# What squares of pair operators can't prove: 4 electrons in 4 orbitals of the molecule CC(N)=S

The molecule C₂H₅NS (SMILES CC(N)=S, with its heavy atoms numbered from the left). Bond lengths in Å: C2–N 1.34; C2–S 1.64. We keep 4 electrons in 4 localized RHF/cc-pVDZ orbitals, and freeze the other 36. Filled in the mean field: 1 = σ(C2–N), 2 = π(C2–S). Empty: 3 = π*(N–C2–S), 4 = σ*(C2–N).

H = Σ h_pq E_pq + ½ Σ (pq|rs) (E_pq E_rs − δ_qr E_ps), where E_pq = a†_p↑ a_q↑ + a†_p↓ a_q↓. It is defined by these rounded integrals, in millihartree, with h_pq = h_qp and (pq|rs) = (qp|rs) = (rs|pq). Any others are zero.
h11 = −2380, h22 = −1350, h33 = −1338, h44 = −1124, h14 = −30, h23 = 165
(11|11) = 811, (11|22) = 287, (11|33) = 467, (11|44) = 714, (22|22) = 416, (22|33) = 356, (22|44) = 304, (33|33) = 479, (33|44) = 488, (44|44) = 694
(12|12) = 4, (13|13) = 20, (14|14) = 164, (23|23) = 81, (24|24) = 6, (34|34) = 35
(11|14) = −49, (11|23) = −102, (22|14) = 42, (22|23) = 30, (33|14) = 60, (33|23) = −80, (44|14) = −14, (44|23) = −107
(12|13) = −8, (12|24) = 5, (12|34) = −10, (13|24) = −8, (13|34) = 17, (14|23) = −25, (24|34) = −13

Proved bounds are rounded outwards, and gaps and percentages come from the printed numbers. Means, estimates and other approximate numbers below are rounded one at a time, so a list of them can miss its exact total in the last digit, and one that shows as zero may just be small.

A lower bound L on the lowest energy E of 4 electrons is proved by writing H − L as a sum of squares |A|² = A†A, plus terms that vanish for 4 electrons. Suppose that each A is a linear combination of annihilators and products of two annihilators, or is the adjoint of one. These are the D and Q conditions on the two-electron density matrix. How high can L be? It can't exceed the mean of H under any linear rule for taking means that gives 1 the mean 1, those vanishing terms the mean 0, and each such square a nonnegative mean, even if no state has those means. The aim is to build such a rule by hand, with as low an energy as possible, and then to find a square of another type that rules it out.

## How pairs couple

The mean-field determinant Φ = |2200⟩ has the energy −2·2380 − 2·1350 + 811 + 416 + 4·287 − 2·4 = −5093. Let P_pp = a_p↓ a_p↑ and P_pq = a_q↓ a_p↑ + a_p↓ a_q↑ remove singlet pairs, and let R_pq = (√2 a_q↑ a_p↑, a_q↓ a_p↑ + a_q↑ a_p↓, √2 a_q↓ a_p↓) remove a triplet pair. Write P12 for P_pq with p = 1 and q = 2, and so on. Each of these operators with p ≠ q is √2 times a normalized one.

H moves a normalized pair from the filled orbitals i, j to the empty orbitals a, b with the amplitude (ia|jb) + (ib|ja) for a singlet and (ia|jb) − (ib|ja) for a triplet, except that each doubly occupied orbital brings a factor 1/√2. Where that factor occurs once, we use 0.7, which keeps the numbers rational and just shrinks that excitation by 1%.

| singlet from | to 33 | to 34 | to 44 |
| --- | --- | --- | --- |
| 11 | 20 | 0 | 164 |
| 12 | 0 | −33 | 0 |
| 22 | 81 | 0 | 6 |

| triplet from | to 34 |
| --- | --- |
| 12 | 17 |

## A density matrix that no state has

In a real state, each excitation with the amplitude t has to be paid for with a probability t² of being excited. But pair operators can't tell whether several excitations share the same probability. Choose some filled orbitals and as many empty ones, and let Ω be Φ with all the electrons of the first moved into the second. Match the pairs in the first set one-to-one with those in the second, singlets with singlets and triplets with triplets, and let χ be the sum of those pair excitations of Φ, each with the sign that lowers the energy. Then take means with
ρ = (|Φ⟩⟨Φ| + t |χ⟩⟨Φ| + t |Φ⟩⟨χ| + t² |Ω⟩⟨Ω|)/(1 + t²).
With two or more orbitals in each set, this isn't a positive operator. But if A removes two electrons, with the vectors of coefficients x on the chosen filled pairs and y on the chosen empty ones, then |AΦ| ≥ |x|, |AΩ| ≥ |y| and |⟨Aχ|AΦ⟩| ≤ |x||y|. So the mean of |A|² is at least (|x| − t|y|)²/(1 + t²) ≥ 0. The same holds if A adds two, with x and y exchanged, and operators that add or remove one electron don't see χ at all. With v = −⟨χ|H|Φ⟩, which is the sum of the sizes of the matched amplitudes with each triplet counted three times, and Δ for the energy of Ω above Φ, the mean of H lies (2tv − t²Δ)/(1 + t²) below that in Φ. The best t makes this √(Δ²/4 + v²) − Δ/2. Of the choices that empty just one orbital, the table has only the main ones.

| emptied | filled | v for the best matching | Δ | lowering |
| --- | --- | --- | --- | --- |
| 1 | 4 | 164 | 2459 | 10.9 |
| 2 | 3 | 81 | 775 | 8.4 |
| 12 | 34 | 164 + 33 + 81 + 3·17 = 329 | 3224 | 33.2 |

The best choice has Ω = |0022⟩ and
χ = (−P44†P11 + 0.5 P34†P12 − P33†P22 − 0.5 R34†·R12) Φ.
The best t is the unrounded lowering divided by v, so take t = 0.1. The mean of H is then −5093 − 33.56/1.01 ≤ −5126.2, and no proof from these squares can give a higher L.

For comparison, diagonalizing gives E ≈ −5114.0, and solving the semidefinite program shows that the best such proof gives L ≈ −5135.6 (both computed, not proved). So the true correlation energy is about 21.0, these squares allow 42.6, and ρ accounts for 56% of the difference.

## Looking for a square that it makes negative

The flaw in ρ is that one rare event, Ω, supports many excitations at once. An operator that undoes one electron's excitation can see that, because it meets every pair excitation that this electron is part of. So try squares of A + Σ c B, where A is E_ia, or the spin vector S_ia = ½ a_i† σ a_a with σ the Pauli matrices, and each B is an excitation E_bj or S_bj. Here i and j are among the orbitals that Ω empties, and a and b among those that it fills. Leaving out the factor 1/(1 + t²), the mean of |E_ia|² is 2t², from Ω, that of |E_bj|² is 2, from Φ, and that of E_ia†E_bj is t m, where m = ⟨χ|E_ai E_bj|Φ⟩. Different B have no cross terms. The best coefficients are therefore c = −t m/2, and leave (2 − Σ m²/2) t². For spin vectors, with m = ⟨χ|S_ai·S_bj|Φ⟩, each 2 becomes 1.5.

| A | m | lowest mean, divided by t² |
| --- | --- | --- |
| E14 | −2 with E41, 4 with E32 | −8.00 |
| E23 | 4 with E41, −2 with E32 | −8.00 |

The lowest mean is exactly zero for the other choices of A, which are E13, E24, S13, S14, S23 and S24.

So ρ fails the G condition. Take the square |E14 + 0.1 E41 − 0.2 E32|². Its values in Φ, between Φ and χ, and in Ω are 0.1, −1 and 2, so its mean is
(0.1 − 2 t + 2 t²)/(1 + t²) ≈ −0.079.
A square can't have a negative mean in any state, so no state, pure or mixed, has the one- and two-electron density matrices of ρ.

## What such squares add to the proof

A square can raise L only if it is negative under every rule that reaches L, and it stays useful in a tight proof only if it is nearly zero in the true ground state. These can pull apart, so beside each of the most negative ones, up to five in all, try the same operators with the coefficients that make it smallest in the ground state. The last column is the rise in the best L when that one square is allowed too (computed, not proved).

| operator to square | mean with ρ | mean in the ground state | rise in L |
| --- | --- | --- | --- |
| E14 + 0.1 E41 − 0.2 E32 | −0.079 | 0.066 | 0.5 |
| E14 + 0.07 E41 − 0.02 E32 | −0.013 | 0.000 | 9.7 |
| E23 − 0.2 E41 + 0.1 E32 | −0.079 | 0.068 | 0.2 |
| E23 − 0.02 E41 + 0.11 E32 | −0.015 | 0.004 | 1.5 |

## Result

It is proved that squares of pair operators alone can't give a bound above −5126.2 for this Hamiltonian, which is about 12 millihartree below the computed E. With all the squares in the last table they would give about −5124.6, and with every square of a one-electron operator (the full G condition) about −5114.8.

# The same method for two C–C π bonds and one C–H σ bond of [H₃C···H···C≡CH]⁺ with H1 1.09 Å from C2 and 2.34 Å from C6

The reacting complex [H₃C···H···C≡CH]⁺, with H1 1.09 Å from C2 and 2.34 Å from C6, in a straight line. Its heavy atoms lie along y. Bond lengths in Å: C6–C7 1.19. We keep 6 electrons in 6 localized RHF/6-31G orbitals, and freeze the other 16. Filled in the mean field: 1 = σ(H1–C2), 2 = πx(C6–C7), 3 = πz(C6–C7). Empty: 4 = πx*(C6–C7), 5 = πz*(C6–C7), 6 = σ*(H1–C2).

H = Σ h_pq E_pq + ½ Σ (pq|rs) (E_pq E_rs − δ_qr E_ps), where E_pq = a†_p↑ a_q↑ + a†_p↓ a_q↓. It is defined by these rounded integrals, in millihartree, with h_pq = h_qp and (pq|rs) = (qp|rs) = (rs|pq). Any others are zero.
h11 = −2218, h22 = −2533, h33 = −2533, h44 = −2142, h55 = −2142, h66 = −1278, h16 = −124, h24 = −138, h35 = −138
(11|11) = 607, (11|22) = 191, (11|33) = 191, (11|44) = 184, (11|55) = 184, (11|66) = 593, (22|22) = 504, (22|33) = 463, (22|44) = 495, (22|55) = 458, (22|66) = 168, (33|33) = 504, (33|44) = 458, (33|55) = 495, (33|66) = 168, (44|44) = 519, (44|55) = 478, (44|66) = 162, (55|55) = 519, (55|66) = 162, (66|66) = 633
(12|12) = 2, (13|13) = 2, (14|14) = 3, (15|15) = 3, (16|16) = 146, (23|23) = 20, (24|24) = 146, (25|25) = 15, (34|34) = 15, (35|35) = 146, (45|45) = 21
(11|16) = 29, (11|24) = 39, (11|35) = 39, (22|16) = 24, (22|24) = 24, (22|35) = 20, (33|16) = 24, (33|24) = 20, (33|35) = 24, (44|16) = 23, (44|24) = −21, (44|35) = −17, (55|16) = 23, (55|24) = −17, (55|35) = −21, (66|16) = −4, (66|24) = 32, (66|35) = 32
(12|14) = 2, (13|15) = 2, (16|24) = 8, (16|35) = 8, (23|25) = 2, (23|34) = 2, (23|45) = 18, (24|35) = 117, (25|34) = 15, (25|45) = −2, (34|45) = −2

A lower bound L on the lowest energy E of 6 electrons is proved by writing H − L as a sum of squares |A|² = A†A, plus terms that vanish for 6 electrons. Suppose that each A is a linear combination of annihilators and products of two annihilators, or is the adjoint of one.

## How pairs couple

The mean-field determinant Φ = |222000⟩ has the energy −2·2218 − 2·2533 − 2·2533 + 607 + 504 + 504 + 4·191 + 4·191 + 4·463 − 2·2 − 2·2 − 2·20 = −9621.

| singlet from | to 44 | to 45 | to 46 | to 55 | to 56 | to 66 |
| --- | --- | --- | --- | --- | --- | --- |
| 11 | 3 | 0 | 0 | 3 | 0 | 146 |
| 12 | 0 | 0 | 8 | 0 | 0 | 0 |
| 13 | 0 | 0 | 0 | 0 | 8 | 0 |
| 22 | 146 | 0 | 0 | 15 | 0 | 0 |
| 23 | 0 | 132 | 0 | 0 | 0 | 0 |
| 33 | 15 | 0 | 0 | 146 | 0 | 0 |

| triplet from | to 45 | to 46 | to 56 |
| --- | --- | --- | --- |
| 12 | 0 | −8 | 0 |
| 13 | 0 | 0 | −8 |
| 23 | 102 | 0 | 0 |

## A density matrix that no state has

Of the choices that empty just one orbital, the table has only the main ones.

| emptied | filled | v for the best matching | Δ | lowering |
| --- | --- | --- | --- | --- |
| 1 | 6 | 146 | 1730 | 12.2 |
| 2 | 4 | 146 | 757 | 27.2 |
| 3 | 5 | 146 | 757 | 27.2 |
| 12 | 45 | 3 + 146 = 149 | 2889 | 7.7 |
| 12 | 46 | 146 + 8 + 146 + 3·8 = 324 | 2493 | 41.4 |
| 12 | 56 | 146 + 15 = 161 | 2379 | 10.8 |
| 13 | 45 | 3 + 146 = 149 | 2889 | 7.7 |
| 13 | 46 | 146 + 15 = 161 | 2379 | 10.8 |
| 13 | 56 | 146 + 8 + 146 + 3·8 = 324 | 2493 | 41.4 |
| 23 | 45 | 146 + 132 + 146 + 3·102 = 730 | 1592 | 284.1 |
| 23 | 46 | 146 | 3562 | 6.0 |
| 23 | 56 | 146 | 3562 | 6.0 |
| 123 | 456 | 146 + 8 + 8 + 146 + 132 + 146 + 3·8 + 3·8 + 3·102 = 940 | 3334 | 246.8 |

The best choice has Ω = |200220⟩ and
χ = (−P44†P22 − 0.5 P45†P23 − P55†P33 − 0.5 R45†·R23) Φ.
The best t is the unrounded lowering divided by v, so take t = 0.39. The mean of H is then −9621 − 327.2568/1.1521 ≤ −9905.0, and no proof from these squares can give a higher L.

For comparison, diagonalizing gives E ≈ −9711.9, and solving the semidefinite program shows that the best such proof gives L ≈ −9938.4 (both computed, not proved). So the true correlation energy is about 90.9, these squares allow 317.4, and ρ accounts for 85% of the difference.

## Looking for a square that it makes negative

| A | m | lowest mean, divided by t² |
| --- | --- | --- |
| E24 | −2 with E42, −4 with E53 | −8.00 |
| E35 | −4 with E42, −2 with E53 | −8.00 |

The lowest mean is exactly zero for the other choices of A, which are E25, E34, S24, S25, S34 and S35.

So ρ fails the G condition. Take the square |E24 + 0.39 E42 + 0.78 E53|². Its values in Φ, between Φ and χ, and in Ω are 1.521, −3.9 and 2, so its mean is
(1.521 − 7.8 t + 2 t²)/(1 + t²) ≈ −1.1.
A square can't have a negative mean in any state, so no state, pure or mixed, has the one- and two-electron density matrices of ρ.

## What such squares add to the proof

The last column is the rise in the best L when that one square is allowed too (computed, not proved).

| operator to square | mean with ρ | mean in the ground state | rise in L |
| --- | --- | --- | --- |
| E24 + 0.39 E42 + 0.78 E53 | −1.056 | 0.936 | 44.1 |
| E24 + 0.14 E42 + 0.15 E53 | −0.259 | 0.005 | 41.3 |
| E35 + 0.78 E42 + 0.39 E53 | −1.056 | 0.936 | 44.1 |
| E35 + 0.15 E42 + 0.14 E53 | −0.259 | 0.005 | 41.3 |

## Result

It is proved that squares of pair operators alone can't give a bound above −9905.0 for this Hamiltonian, which is about 193 millihartree below the computed E. With all the squares in the last table they would give about −9857.0, and with every square of a one-electron operator (the full G condition) about −9714.8.

# The same method for 6 electrons in 6 orbitals of [H₃C···H···C≡CH]⁺ with H1 1.31 Å from C2 and 1.28 Å from C6

The reacting complex [H₃C···H···C≡CH]⁺, with H1 1.31 Å from C2 and 1.28 Å from C6, in a straight line. Its heavy atoms lie along y. Bond lengths in Å: C6–C7 1.19. We keep 6 electrons in 6 localized RHF/6-31G orbitals, and freeze the other 16. Filled in the mean field: 1 = σ(C2–H1–C6), 2 = πx(C6–C7), 3 = πz(C6–C7). Empty: 4 = πx*(C6–C7), 5 = πz*(C6–C7), 6 = py(C2).

H = Σ h_pq E_pq + ½ Σ (pq|rs) (E_pq E_rs − δ_qr E_ps), where E_pq = a†_p↑ a_q↑ + a†_p↓ a_q↓. It is defined by these rounded integrals, in millihartree, with h_pq = h_qp and (pq|rs) = (qp|rs) = (rs|pq). Any others are zero.
h11 = −2851, h22 = −2643, h33 = −2643, h44 = −2288, h55 = −2288, h66 = −1633, h16 = 316, h24 = −222, h35 = −222
(11|11) = 593, (11|22) = 327, (11|33) = 327, (11|44) = 326, (11|55) = 326, (11|66) = 439, (22|22) = 488, (22|33) = 448, (22|44) = 489, (22|55) = 453, (22|66) = 206, (33|33) = 488, (33|44) = 453, (33|55) = 489, (33|66) = 206, (44|44) = 518, (44|55) = 477, (44|66) = 204, (55|55) = 518, (55|66) = 204, (66|66) = 619
(12|12) = 15, (13|13) = 15, (14|14) = 19, (15|15) = 19, (16|16) = 93, (23|23) = 20, (24|24) = 143, (25|25) = 14, (26|26) = 2, (34|34) = 14, (35|35) = 143, (36|36) = 2, (45|45) = 21, (46|46) = 2, (56|56) = 2
(11|16) = −82, (11|24) = 100, (11|35) = 100, (22|16) = −61, (22|24) = 15, (22|35) = 12, (33|16) = −61, (33|24) = 12, (33|35) = 15, (44|16) = −62, (44|24) = −15, (44|35) = −12, (55|16) = −62, (55|24) = −12, (55|35) = −15, (66|16) = 83, (66|24) = 47, (66|35) = 47
(12|14) = 16, (12|26) = −5, (12|46) = −6, (13|15) = 16, (13|36) = −5, (13|56) = −6, (14|26) = −5, (14|46) = −7, (15|36) = −5, (15|56) = −7, (16|24) = −26, (16|35) = −26, (23|25) = 1, (23|34) = 1, (23|45) = 18, (24|35) = 114, (25|34) = 14, (25|45) = −2, (26|46) = 2, (34|45) = −2, (36|56) = 2

A lower bound L on the lowest energy E of 6 electrons is proved by writing H − L as a sum of squares |A|² = A†A, plus terms that vanish for 6 electrons. Suppose that each A is a linear combination of annihilators and products of two annihilators, or is the adjoint of one.

## How pairs couple

The mean-field determinant Φ = |222000⟩ has the energy −2·2851 − 2·2643 − 2·2643 + 593 + 488 + 488 + 4·327 + 4·327 + 4·448 − 2·15 − 2·15 − 2·20 = −10397.

| singlet from | to 44 | to 45 | to 46 | to 55 | to 56 | to 66 |
| --- | --- | --- | --- | --- | --- | --- |
| 11 | 19 | 0 | 0 | 19 | 0 | 93 |
| 12 | 0 | 0 | −31 | 0 | 0 | 0 |
| 13 | 0 | 0 | 0 | 0 | −31 | 0 |
| 22 | 143 | 0 | 0 | 14 | 0 | 2 |
| 23 | 0 | 128 | 0 | 0 | 0 | 0 |
| 33 | 14 | 0 | 0 | 143 | 0 | 2 |

| triplet from | to 45 | to 46 | to 56 |
| --- | --- | --- | --- |
| 12 | 0 | 21 | 0 |
| 13 | 0 | 0 | 21 |
| 23 | 100 | 0 | 0 |

## A density matrix that no state has

Of the choices that empty just one orbital, the table has only the main ones.

| emptied | filled | v for the best matching | Δ | lowering |
| --- | --- | --- | --- | --- |
| 2 | 4 | 143 | 760 | 26.0 |
| 3 | 5 | 143 | 760 | 26.0 |
| 12 | 45 | 19 + 143 = 162 | 2803 | 9.3 |
| 12 | 46 | 93 + 31 + 143 + 3·21 = 330 | 2310 | 46.2 |
| 12 | 56 | 93 + 14 = 107 | 2196 | 5.2 |
| 13 | 45 | 19 + 143 = 162 | 2803 | 9.3 |
| 13 | 46 | 93 + 14 = 107 | 2196 | 5.2 |
| 13 | 56 | 93 + 31 + 143 + 3·21 = 330 | 2310 | 46.2 |
| 23 | 45 | 143 + 128 + 143 + 3·100 = 714 | 1570 | 276.1 |
| 23 | 46 | 143 + 2 = 145 | 2231 | 9.4 |
| 23 | 56 | 2 + 143 = 145 | 2231 | 9.4 |
| 123 | 456 | 93 + 31 + 31 + 143 + 128 + 143 + 3·21 + 3·21 + 3·100 = 995 | 3124 | 290.0 |

The best choice has Ω = |000222⟩ and
χ = (−P66†P11 + 0.5 P46†P12 + 0.5 P56†P13 − P44†P22 − 0.5 P45†P23 − P55†P33 − 0.5 R46†·R12 − 0.5 R56†·R13 − 0.5 R45†·R23) Φ.
The best t is the unrounded lowering divided by v, so take t = 0.29. The mean of H is then −10397 − 314.3716/1.0841 ≤ −10686.9, and no proof from these squares can give a higher L.

For comparison, diagonalizing gives E ≈ −10480.1, and solving the semidefinite program shows that the best such proof gives L ≈ −10749.7 (both computed, not proved). So the true correlation energy is about 83.1, these squares allow 352.7, and ρ accounts for 77% of the difference.

## Looking for a square that it makes negative

| A | m | lowest mean, divided by t² |
| --- | --- | --- |
| E16 | −2 with E61, 4 with E42, 4 with E53 | −16.00 |
| E24 | 4 with E61, −2 with E42, −4 with E53 | −16.00 |
| E35 | 4 with E61, −4 with E42, −2 with E53 | −16.00 |

The lowest mean is exactly zero for the other choices of A, which are E14, E15, E25, E26, E34, E36, S14, S15, S16, S24, S25, S26, S34, S35 and S36.

So ρ fails the G condition. Take the square |E16 + 0.29 E61 − 0.58 E42 − 0.58 E53|². Its values in Φ, between Φ and χ, and in Ω are 1.5138, −5.22 and 2, so its mean is
(1.5138 − 10.44 t + 2 t²)/(1 + t²) ≈ −1.2.
A square can't have a negative mean in any state, so no state, pure or mixed, has the one- and two-electron density matrices of ρ.

## What such squares add to the proof

The last column is the rise in the best L when that one square is allowed too (computed, not proved).

| operator to square | mean with ρ | mean in the ground state | rise in L |
| --- | --- | --- | --- |
| E16 + 0.29 E61 − 0.58 E42 − 0.58 E53 | −1.241 | 1.365 | 14.2 |
| E16 + 0.06 E61 − 0.02 E42 − 0.02 E53 | 0.013 | 0.001 | 0.0 |
| E24 − 0.58 E61 + 0.29 E42 + 0.58 E53 | −1.241 | 1.062 | 41.6 |
| E24 − 0.02 E61 + 0.14 E42 + 0.14 E53 | −0.264 | 0.004 | 41.5 |
| E35 − 0.58 E61 + 0.58 E42 + 0.29 E53 | −1.241 | 1.062 | 41.6 |
| E35 − 0.02 E61 + 0.14 E42 + 0.14 E53 | −0.264 | 0.004 | 41.5 |

## Result

It is proved that squares of pair operators alone can't give a bound above −10686.9 for this Hamiltonian, which is about 207 millihartree below the computed E. With all the squares in the last table they would give about −10649.1, and with every square of a one-electron operator (the full G condition) about −10484.4.

# The same method for 6 electrons in 6 orbitals of [H₃C···H···C≡CH]⁺ with H1 2.37 Å from C2 and 1.06 Å from C6

The reacting complex [H₃C···H···C≡CH]⁺, with H1 2.37 Å from C2 and 1.06 Å from C6, in a straight line. Its heavy atoms lie along y. Bond lengths in Å: C6–C7 1.19. We keep 6 electrons in 6 localized RHF/6-31G orbitals, and freeze the other 16. Filled in the mean field: 1 = σ(H1–C6), 2 = πx(C6–C7), 3 = πz(C6–C7). Empty: 4 = πx*(C6–C7), 5 = πz*(C6–C7), 6 = py(C2).

H = Σ h_pq E_pq + ½ Σ (pq|rs) (E_pq E_rs − δ_qr E_ps), where E_pq = a†_p↑ a_q↑ + a†_p↓ a_q↓. It is defined by these rounded integrals, in millihartree, with h_pq = h_qp and (pq|rs) = (qp|rs) = (rs|pq). Any others are zero.
h11 = −3060, h22 = −2611, h33 = −2611, h44 = −2302, h55 = −2302, h66 = −1272, h16 = 131, h24 = −241, h35 = −241
(11|11) = 686, (11|22) = 375, (11|33) = 375, (11|44) = 393, (11|55) = 393, (11|66) = 224, (22|22) = 478, (22|33) = 439, (22|44) = 485, (22|55) = 449, (22|66) = 143, (33|33) = 478, (33|44) = 449, (33|55) = 485, (33|66) = 143, (44|44) = 516, (44|55) = 476, (44|66) = 143, (55|55) = 516, (55|66) = 143, (66|66) = 631
(12|12) = 22, (13|13) = 22, (14|14) = 32, (15|15) = 32, (16|16) = 8, (23|23) = 20, (24|24) = 141, (25|25) = 14, (34|34) = 14, (35|35) = 141, (45|45) = 20
(11|16) = −47, (11|24) = 126, (11|35) = 126, (22|16) = −22, (22|24) = 6, (22|35) = 5, (33|16) = −22, (33|24) = 5, (33|35) = 6, (44|16) = −24, (44|24) = −8, (44|35) = −7, (55|16) = −24, (55|24) = −7, (55|35) = −8, (66|16) = 31, (66|24) = 24, (66|35) = 24
(12|14) = 25, (12|26) = −2, (12|46) = −2, (13|15) = 25, (13|36) = −2, (13|56) = −2, (14|26) = −2, (14|46) = −2, (15|36) = −2, (15|56) = −2, (16|24) = −10, (16|35) = −10, (23|25) = 1, (23|34) = 1, (23|45) = 18, (24|35) = 112, (25|34) = 14, (25|45) = −1, (34|45) = −1

A lower bound L on the lowest energy E of 6 electrons is proved by writing H − L as a sum of squares |A|² = A†A, plus terms that vanish for 6 electrons. Suppose that each A is a linear combination of annihilators and products of two annihilators, or is the adjoint of one.

## How pairs couple

The mean-field determinant Φ = |222000⟩ has the energy −2·3060 − 2·2611 − 2·2611 + 686 + 478 + 478 + 4·375 + 4·375 + 4·439 − 2·22 − 2·22 − 2·20 = −10294.

| singlet from | to 44 | to 45 | to 46 | to 55 | to 56 | to 66 |
| --- | --- | --- | --- | --- | --- | --- |
| 11 | 32 | 0 | 0 | 32 | 0 | 8 |
| 12 | 0 | 0 | −12 | 0 | 0 | 0 |
| 13 | 0 | 0 | 0 | 0 | −12 | 0 |
| 22 | 141 | 0 | 0 | 14 | 0 | 0 |
| 23 | 0 | 126 | 0 | 0 | 0 | 0 |
| 33 | 14 | 0 | 0 | 141 | 0 | 0 |

| triplet from | to 45 | to 46 | to 56 |
| --- | --- | --- | --- |
| 12 | 0 | 8 | 0 |
| 13 | 0 | 0 | 8 |
| 23 | 98 | 0 | 0 |

## A density matrix that no state has

Of the choices that empty just one orbital, the table has only the main ones.

| emptied | filled | v for the best matching | Δ | lowering |
| --- | --- | --- | --- | --- |
| 2 | 4 | 141 | 760 | 25.3 |
| 3 | 5 | 141 | 760 | 25.3 |
| 12 | 45 | 32 + 141 = 173 | 2664 | 11.2 |
| 12 | 46 | 8 + 12 + 141 + 3·8 = 185 | 2461 | 13.8 |
| 12 | 56 | 32 | 2351 | 0.4 |
| 13 | 45 | 32 + 141 = 173 | 2664 | 11.2 |
| 13 | 46 | 32 | 2351 | 0.4 |
| 13 | 56 | 8 + 12 + 141 + 3·8 = 185 | 2461 | 13.8 |
| 23 | 45 | 141 + 126 + 141 + 3·98 = 702 | 1564 | 268.9 |
| 23 | 46 | 141 | 1819 | 10.9 |
| 23 | 56 | 141 | 1819 | 10.9 |
| 123 | 456 | 8 + 12 + 12 + 141 + 126 + 141 + 3·8 + 3·8 + 3·98 = 782 | 3213 | 180.2 |

The best choice has Ω = |200220⟩ and
χ = (−P44†P22 − 0.5 P45†P23 − P55†P33 − 0.5 R45†·R23) Φ.
The best t is the unrounded lowering divided by v, so take t = 0.38. The mean of H is then −10294 − 307.6784/1.1444 ≤ −10562.8, and no proof from these squares can give a higher L.

For comparison, diagonalizing gives E ≈ −10368.0, and solving the semidefinite program shows that the best such proof gives L ≈ −10604.6 (both computed, not proved). So the true correlation energy is about 74.0, these squares allow 310.6, and ρ accounts for 82% of the difference.

## Looking for a square that it makes negative

| A | m | lowest mean, divided by t² |
| --- | --- | --- |
| E24 | −2 with E42, −4 with E53 | −8.00 |
| E35 | −4 with E42, −2 with E53 | −8.00 |

The lowest mean is exactly zero for the other choices of A, which are E25, E34, S24, S25, S34 and S35.

So ρ fails the G condition. Take the square |E24 + 0.38 E42 + 0.76 E53|². Its values in Φ, between Φ and χ, and in Ω are 1.444, −3.8 and 2, so its mean is
(1.444 − 7.6 t + 2 t²)/(1 + t²) ≈ −1.0.
A square can't have a negative mean in any state, so no state, pure or mixed, has the one- and two-electron density matrices of ρ.

## What such squares add to the proof

The last column is the rise in the best L when that one square is allowed too (computed, not proved).

| operator to square | mean with ρ | mean in the ground state | rise in L |
| --- | --- | --- | --- |
| E24 + 0.38 E42 + 0.76 E53 | −1.009 | 0.889 | 34.5 |
| E24 + 0.14 E42 + 0.14 E53 | −0.237 | 0.004 | 17.5 |
| E35 + 0.76 E42 + 0.38 E53 | −1.009 | 0.889 | 34.5 |
| E35 + 0.14 E42 + 0.14 E53 | −0.237 | 0.004 | 17.5 |

## Result

It is proved that squares of pair operators alone can't give a bound above −10562.8 for this Hamiltonian, which is about 195 millihartree below the computed E. With all the squares in the last table they would give about −10550.3, and with every square of a one-electron operator (the full G condition) about −10371.4.